A Jastrow factor for the transverse-field Ising model on a tree of seven sites

Each site has a spin ½ with Pauli matrices X, Y, Z, and a string is a product of these. Enclose the lowest eigenvalue E₀ of
  (a) H = Z₁Z₂ + Z₂Z₃ + Z₃Z₄ + Z₃Z₅ + Z₄Z₆ + Z₅Z₇ − 4X₁ − 4X₂ − 4X₃ − 4X₄ − 4X₅ − 4X₆ − 4X₇
  (b) H = Z₁Z₂ + Z₂Z₃ + Z₃Z₄ + Z₃Z₅ + Z₄Z₆ + Z₅Z₇ − 2X₁ − 2X₂ − 2X₃ − 2X₄ − 2X₅ − 3X₆ − 2X₇

Bounds are rounded outwards (lower ones down, upper ones up). Percentages come from the rounded numbers as printed.

(a) Call a bond broken if its ZZ term is positive, and let ψ be the product of a factor x for each broken bond. No off-diagonal element of H is positive, so the least value of Hψ/ψ is a lower bound (Barta). Flipping a spin multiplies ψ by x for each of its bonds that breaks, and by 1/x for each that heals. Divide the size of each ZZ coupling into shares for its first and second site. Then Hψ/ψ is a sum over sites of a field term, the coefficient of X times those factors, and a bond term, the shares of the broken bonds minus those of the others. Each site can be minimized separately. Take
bond | x | shares of its two sites
1–2 | 7/8 | 1/2, 1/2
2–3 | 7/8 | 1/2, 1/2
3–4 | 7/8 | 1/2, 1/2
3–5 | 7/8 | 1/2, 1/2
4–6 | 7/8 | 1/2, 1/2
5–7 | 7/8 | 1/2, 1/2
Each line names a site's bonds, and gives its field term plus its bond term for every pattern, in binary order with 1 for broken (00, 01, 10, 11 for two bonds):
  sites 1 (1–2), 6 (4–6) and 7 (5–7), x = (7/8), shares (1/2): −7/2 − 1/2, −32/7 + 1/2; least −57/14
  sites 2 (1–2, 2–3), 4 (3–4, 4–6) and 5 (3–5, 5–7), x = (7/8, 7/8), shares (1/2, 1/2): −49/16 − 1, −4, −4, −256/49 + 1; least −207/49
  site 3 (2–3, 3–4, 3–5), x = (7/8, 7/8, 7/8), shares (1/2, 1/2, 1/2): −343/128 − 3/2, −7/2 − 1/2, −7/2 − 1/2, −32/7 + 1/2, −7/2 − 1/2, −32/7 + 1/2, −32/7 + 1/2, −2048/343 + 3/2; least −3067/686
So E₀ ≥ −57/14 − 207/49 − 3067/686 − 207/49 − 207/49 − 57/14 − 57/14 ≥ −29.3587.

For an upper bound, take the state with X₁ = X₂ = X₃ = X₄ = X₅ = X₆ = X₇ = 1. Only products of the fixed strings have nonzero means, so ⟨Z₁Z₂⟩ = ⟨Z₂Z₃⟩ = ⟨Z₃Z₄⟩ = ⟨Z₃Z₅⟩ = ⟨Z₄Z₆⟩ = ⟨Z₅Z₇⟩ = 0. This gives ⟨H⟩ = −4 − 4 − 4 − 4 − 4 − 4 − 4 = −28.

Hence −29.3587 ≤ E₀ ≤ −28, a gap of 4.9% of the trial energy's depth below the spectrum's mean (at 0). Numerically (uncertified) E₀ ≈ −28.3765, so the lower bound has 72% of the slack.

(b) Take
bond | x | shares of its two sites
1–2 | 3/4 | 1/2, 1/2
2–3 | 4/5 | 1/2, 1/2
3–4 | 4/5 | 1/2, 1/2
3–5 | 4/5 | 1/2, 1/2
4–6 | 4/5 | 1/4, 3/4
5–7 | 3/4 | 1/2, 1/2
The site terms are
  sites 1 (1–2) and 7 (5–7), x = (3/4), shares (1/2): −3/2 − 1/2, −8/3 + 1/2; least −13/6
  site 2 (1–2, 2–3), x = (3/4, 4/5), shares (1/2, 1/2): −6/5 − 1, −15/8, −32/15, −10/3 + 1; least −7/3
  site 3 (2–3, 3–4, 3–5), x = (4/5, 4/5, 4/5), shares (1/2, 1/2, 1/2): −128/125 − 3/2, −8/5 − 1/2, −8/5 − 1/2, −5/2 + 1/2, −8/5 − 1/2, −5/2 + 1/2, −5/2 + 1/2, −125/32 + 3/2; least −631/250
  site 4 (3–4, 4–6), x = (4/5, 4/5), shares (1/2, 1/4): −32/25 − 3/4, −2 − 1/4, −2 + 1/4, −25/8 + 3/4; least −19/8
  site 5 (3–5, 5–7), x = (4/5, 3/4), shares (1/2, 1/2): −6/5 − 1, −32/15, −15/8, −10/3 + 1; least −7/3
  site 6 (4–6), x = (4/5), shares (3/4): −12/5 − 3/4, −15/4 + 3/4; least −63/20
So E₀ ≥ −13/6 − 7/3 − 631/250 − 19/8 − 7/3 − 63/20 − 13/6 = −17.049.

For an upper bound, start from the state with X₁ = X₂ = X₃ = X₄ = X₅ = X₆ = X₇ = 1. With c = cos θ and s = sin θ, U = exp(iθG/2) has U†PU = cP + i·sPG if P anticommutes with G. Apply U in turn for
  G = Y₃Z₅, c₁ = 24/25, s₁ = −7/25
  G = Z₅Y₇, c₂ = 24/25, s₂ = −7/25
  G = Z₃Y₄, c₃ = 24/25, s₃ = −7/25
  G = Y₂Z₃, c₄ = 24/25, s₄ = −7/25
Only products of the fixed strings have nonzero means in the starting state, so ⟨Z₁Z₂⟩ = ⟨Z₄Z₆⟩ = 0, ⟨Z₂Z₃⟩ = s₄ = −7/25, ⟨Z₃Z₄⟩ = s₃ = −7/25, ⟨Z₃Z₅⟩ = s₁ = −7/25, ⟨Z₅Z₇⟩ = s₂ = −7/25, ⟨X₁⟩ = ⟨X₆⟩ = 1, ⟨X₂⟩ = c₄ = 24/25, ⟨X₃⟩ = c₁c₃c₄ = 13824/15625, ⟨X₄⟩ = c₃ = 24/25, ⟨X₅⟩ = c₁c₂ = 576/625, ⟨X₇⟩ = c₂ = 24/25. This gives ⟨H⟩ = −7/25 − 7/25 − 7/25 − 7/25 − 2 − 2·(24/25) − 2·(13824/15625) − 2·(24/25) − 2·(576/625) − 3 − 2·(24/25) ≤ −15.4926.

Hence −17.049 ≤ E₀ ≤ −15.4926, a gap of 10% of the trial energy's depth below the spectrum's mean (at 0). Numerically E₀ ≈ −15.7366, so the lower bound has 84% of the slack.